A donor in a flat parabolic wire and a perpendicular magnetic field

The confinement has ω_x = 0.5, and B = 1 lies along z. In effective atomic units and without spin, H = ½(p + A)² + 0.125x² − 1/r, with A = (0, x). Enclose E, the lowest level with odd parity under (x, y) → (−x, −y), in the 2D continuum.

Bounds, including intermediate ones, are rounded outwards (lower ones down, upper ones up). Gaps and percentages come from the printed numbers.

Expanded, H = H₀ − 1/r with H₀ = ½p² + 0.625x² + x p_y. Its normal modes have Ω⁴ − 1.25Ω² = 0, or Ω = 0 and 1.118. So its spectrum in the sector starts at E₀ ≈ 0.5590.

By the diamagnetic inequality, 0.4975(p + A)² − 1/r ≥ −2/0.995. The rest of H is at least 0.0178, so E ≥ −1.9923. Giving 0.095p² to the attraction puts its level n = 3/2 at −(2/9)/0.19. Then H₀ − 0.095p² has Ω⁴ − 1.0125Ω² = 0, or Ω = 0 and 1.0062, so it's at least 0.5031. Together, E ≥ −0.6665. From above, the trial function r e^(−λr) with n, m = 3/2, −1 has ⟨H⟩ = 0.5λ² − (2/3)λ − 0.5 + 1.5625/λ², and λ = 1.5 gives E ≤ 0.3195.

To prove E ≥ ε, show that H − ε has no negative eigenvalue. For a share t of the kinetic energy, write H − ε = [t(p² + λ²)/2 − 1/r] + W. The bracket is diagonal in the Sturmians, which are Coulomb functions with the common exponent λ and ⟨1/r⟩ = 1. Its entries are tλn − 1, with n = radial nodes + |m| + ½, so only the first few are negative. If W ≥ 0, then W ≥ WP(PWP)⁻¹PW for any projector P (Aronszajn), and with P on a few Sturmians that leaves a finite matrix.

Now P takes all Sturmians with n ≤ N. The upper bound is Rayleigh–Ritz's in the same shells, with its own λ, and both are checked in interval arithmetic.
N | functions | λ | t | lower | upper | gap/binding | seconds, given λ
3/2 | 2 | 2.6 | 0.197 | −0.165 | 0.21 | 0.60 | 0.01
5/2 | 4 | 2.5 | 0.192 | −0.098 | 0.10 | 0.31 | 0.01
7/2 | 8 | 2.5 | 0.188 | −0.085 | −0.001 | 0.13 | 0.02
11/2 | 18 | 2.5 | 0.185 | −0.0750 | −0.056 | 0.030 | 0.02
15/2 | 32 | 2.5 | 0.1846 | −0.0724 | −0.0674 | 0.0079 | 0.03
21/2 | 60 | 2.5 | 0.184 | −0.07125 | −0.07011 | 0.0018 | 0.03
29/2 | 112 | 2.5 | 0.184 | −0.07057 | −0.070441 | 2.0e-4 | 0.05
41/2 | 220 | 4 | 0.075 | −0.0704616 | −0.07045947 | 3.4e-6 | 0.08
57/2 | 420 | 4 | 0.075 | −0.0704596181 | −0.0704596124 | 9.1e-9 | 0.3
With E₀ ≈ 0.55901699437, the binding energy obeys 0.6294766067 ≤ E₀ − E ≤ 0.6294766125, and relative gaps use its lower end. The earlier lower bounds fall short of the best upper one by 305% (diamagnetic inequality) and 95% (shared kinetic energy).

Keeping only the lowest angular momenta, at N = 29/2 and the same λ, with t searched afresh:
max abs(m) | its weight in ψ at N = 57/2 (uncertified) | lower | upper
1 | 0.9430 | −0.091 | 0.04
3 | 0.0508 | −0.0751 | −0.051
5 | 0.0052 | −0.0723 | −0.0661
7 | 7.8e-4 | −0.07123 | −0.06946
9 | 1.4e-4 | −0.07081 | −0.07023

The best Ritz function's moments (uncertified), with the first trial's in brackets, are ⟨1/r⟩ ≈ 0.827 (1.00), ⟨x²⟩ ≈ 0.876 (1.11), ⟨y²⟩ ≈ 1.76 (1.11) and ⟨L_z⟩ ≈ −0.629 (−1.00).

Other levels, bounded the same way:
sector | level | lower | upper | level − E ≥ | ≤
even m | 1 | −1.93425 | −1.93415 | −1.86380 | −1.86369

Varying a factor on the confining frequencies:
factor | E₀ | binding at least | at most
0.3 | 0.5056 | 0.69528 | 0.69529
0.7 | 0.5297 | 0.66123 | 0.66124
1 | 0.5590 | 0.62947 | 0.62948
1.4 | 0.6103 | 0.58812 | 0.58813